Shifting the density of three strictly correlated atoms on 6 sites of a body-centred cubic lattice

A finite lattice model has three atoms, at most one per site. With coordinates in units of 1/√3, the sites are A (2,0,0), B (2,2,0), C (1,1,1), D (3,1,1), E (0,0,2), F (2,0,2). The soft-core pair energy 200/(1 + r⁶/64) is rounded to w = 197, 193, 154, 113, 100 at squared distances r² = 1, 4/3, 8/3, 11/3, 4. For 0 ≤ x ≤ 0.7 the mean occupations are ρ = A 0.5, B 0.4, C 1 − x, D 0.4, E 0.3 + x, F 0.4. A plan is a mixture of configurations (lists of occupied sites) with these means, and V(x) is the least mean repulsion of any plan.

The pair energies are
    B   C   D   E   F
A 193 197 197 154 193
B     197 197 100 154
C         193 197 197
D             113 197
E                 193

Lower bounds. For a potential u on the sites, let c be the least of repulsion minus summed u over the 20 configurations. Averaging over a plan gives V(x) ≥ c + Σ u_i ρ_i(x), a line of slope u_E − u_C. Each u below is optimal at the stated x, and a configuration that attains c is in brackets.
1. At x = 0, u = (84, 45, 138, 54, 0, 54) has c = 587 − 276 = 311 (ACD) and Σuρ = 241.2 − 138x, so V ≥ 552.2 − 138x.
2. At x = 0.7, u = (62, 0, 101, 17, 23, 62) has c = 447 − 85 = 362 (ABE) and Σuρ = 170.5 − 78x, so V ≥ 532.5 − 78x.
3. Lines 1 and 2 cross at x ≈ 0.33, where u = (47, 1, 94, 10, 0, 47) has c = 447 − 48 = 399 (ABE) and Σuρ = 140.7 − 94x, so V ≥ 539.7 − 94x.
4. Lines 1 and 3 cross at x ≈ 0.28, where u = (84, 38, 131, 47, 0, 47) has c = 447 − 122 = 325 (ABE) and Σuρ = 225.8 − 131x, so V ≥ 550.8 − 131x.
5. Lines 2 and 3 cross at x = 0.45, where u = (54, 0, 93, 17, 7, 54) has c = 447 − 61 = 386 (ABE) and Σuρ = 150.5 − 86x, so V ≥ 536.5 − 86x.

Upper bounds. At both ends, and wherever the highest line changes, a plan attains it:
x = 0: 0.3 ACD + 0.2 ACF + 0.2 BCE + 0.2 BCF + 0.1 CDE costs 0.3·587 + 0.2·587 + 0.2·494 + 0.2·548 + 0.1·503 = 552.2.
Lines 1 and 4, x = 1.4/7 = 0.2: 0.4 ACF + 0.2 BCE + 0.2 BDE + 0.1 ACD + 0.1 CDE costs 0.4·587 + 0.2·494 + 0.2·410 + 0.1·587 + 0.1·503 = 524.6.
Lines 4 and 3, x = 11.1/37 = 0.3: 0.4 ACF + 0.2 BDE + 0.2 CDE + 0.1 ABE + 0.1 BCE costs 0.4·587 + 0.2·410 + 0.2·503 + 0.1·447 + 0.1·494 = 511.5.
Lines 3 and 5, x = 3.2/8 = 0.4: 0.3 ACF + 0.3 CDE + 0.2 ABE + 0.1 BDE + 0.1 BEF costs 0.3·587 + 0.3·503 + 0.2·447 + 0.1·410 + 0.1·447 = 502.1.
Lines 5 and 2, x = 4/8 = 0.5: 0.3 CDE + 0.2 ABE + 0.2 ACF + 0.2 BEF + 0.1 ADE costs 0.3·503 + 0.2·447 + 0.2·587 + 0.2·447 + 0.1·464 = 493.5.
x = 0.7: 0.4 BEF + 0.3 ADE + 0.2 ACE + 0.1 CDE costs 0.4·447 + 0.3·464 + 0.2·548 + 0.1·503 = 477.9.
Mixing neighbouring plans attains it in between, so V is exact throughout. Its greatest sag below its end-to-end chord is 8.86, and relative to that the largest gap was 22% with 2 lines, 6.6% with 3 and 4.5% with 4.

At a kink two potentials are optimal, so their difference stops a combination of counts n from fluctuating:
x | slope | in every optimal plan
0.2 | −138 → −131 | n(AE) = 1
0.3 | −131 → −94 | n(EF) = 1
0.4 | −94 → −86 | n(BC) = 1
0.5 | −86 → −78 | n(E) − n(BD) = 0
For any bias b between −131 and −94, V(x) − bx is least at x = 0.3.